Stability against breakup of charges (−2, −3, +1, +4) of masses (5, 5, 3, 1) in a plane

Four point charges move in a continuous plane, with H = Σ pᵢ²/2mᵢ + Σᵢ<ⱼ qᵢqⱼ/rᵢⱼ and ħ = 1. Particles 1 to 4 have charges −2, −3, +1, +4 and masses 5, 5, 3, 1. E is the bottom of the spectrum, at zero total momentum. Labels such as 13 name groups of particles. Is there a bound state, and by how much?

All bounds are rounded outwards (lower ones down, upper ones up). Percentages come from the printed numbers and, except the first trial function's, are rounded down.

By the HVZ theorem the continuum starts at the lowest breakup into two fragments. A trial energy proves binding only against lower bounds on those. A fragment with no attraction counts as 0, and a pair with attraction −g/r and ν = 1/mᵢ + 1/mⱼ has −2g²/ν. Triples are bounded below by a verified local energy (Barta) or by their pairs. Upper bounds come from Gaussians or from their own breakups. Rounded outwards:
13: g = 2, ν = 8/15, energy −15
14: g = 8, ν = 1.2, energy [−106.667, −106.666]
23: g = 3, ν = 8/15, energy −33.75
24: g = 12, ν = 1.2, energy −240
123: [−33.821, −33.750], not shown to be below its pair 23
124: [−271.427, −269.810], at least 12% below its pair 24
134: [−106.855, −106.666], not shown to be below its pair 14
234: [−240.397, −240.000], not shown to be below its pair 24

The breakups are:
fragments | their charges | energy
124 + 3 | −1, +1 | [−271.427, −269.810]
13 + 24 | −1, +1 | −255
234 + 1 | +2, −2 | [−240.397, −240.000]
14 + 23 | +2, −2 | [−140.417, −140.416]
134 + 2 | +3, −3 | [−106.855, −106.666]
123 + 4 | −4, +4 | [−33.821, −33.750]
12 + 34 | −5, +5 | 0
The lowest is 124 + 3. If the lowest breakup has oppositely charged fragments, their 1/r tail binds them. Here every breakup is of that type. So the system is bound whatever a trial function gives.

A first trial function is exp(−Σ aᵢⱼrᵢⱼ²), with a₁₃ = 22, a₁₄ = 2.7, a₂₃ = 3.5, a₂₄ = 160 and the rest zero. Its kinetic energy is Σaν ≈ (22 × 8/15 + 2.7 × 1.2 + 3.5 × 8/15 + 160 × 1.2) ≈ 208.8. Each ⟨1/r⟩ is √(2π/Ω), where Ω is the pair's resistance in a network of conductances aᵢⱼ: Ω₁₂ = 0.1762, Ω₁₃ = 0.04254, Ω₁₄ = 0.1766, Ω₂₃ = 0.1704, Ω₂₄ = 0.006195, Ω₃₄ = 0.1715. The potential energy is 6 × 5.972 − 2 × 12.15 − 8 × 5.965 − 3 × 6.072 − 12 × 31.85 + 4 × 6.053 ≈ −412.4. The total, about −203.6, is 25% short of −271.427.

Sums of such Gaussians, with every aᵢⱼ locally optimized as a random search adds terms, under a growing cap on their widths, give in ball arithmetic the upper bounds U. Margins are relative, and rounded down.
Gaussians | U | margin below −271.427 | below −269.810 (no proof) | seconds
1 | −205.6 | −24.3% | −23.8% | 0.02
3 | −253.2 | −6.72% | −6.16% | 0.06
8 | −271.6 | 0.0637% | 0.663% | 0.2
20 | −276.301 | 1.79% | 2.40% | 0.7
60 | −277.891 | 2.38% | 2.99% | 2.0
200 | −278.058 | 2.44% | 3.05% | 10

U first passes −271.427 with eight Gaussians. The system is bound, by at least 6.63. A separate splitting of H into triples gives E ≥ −293.50, so the binding energy is at most 23.7.

In the last trial state (⟨1/r⟩ is rounded so as to raise the energy, and ⟨r⟩ is uncertified):
pairs | qᵢqⱼ | ⟨1/r⟩ | ⟨r⟩ | ⟨r⟩ of the pair alone
12 | +6 | 15.142 | 0.0984 | –
13 | −2 | 12.934 | 0.154 | 0.133
14 | −8 | 20.780 | 0.0944 | 0.0750
23 | −3 | 11.897 | 0.164 | 0.0889
24 | −12 | 38.257 | 0.0527 | 0.0500
34 | +4 | 9.9831 | 0.171 | –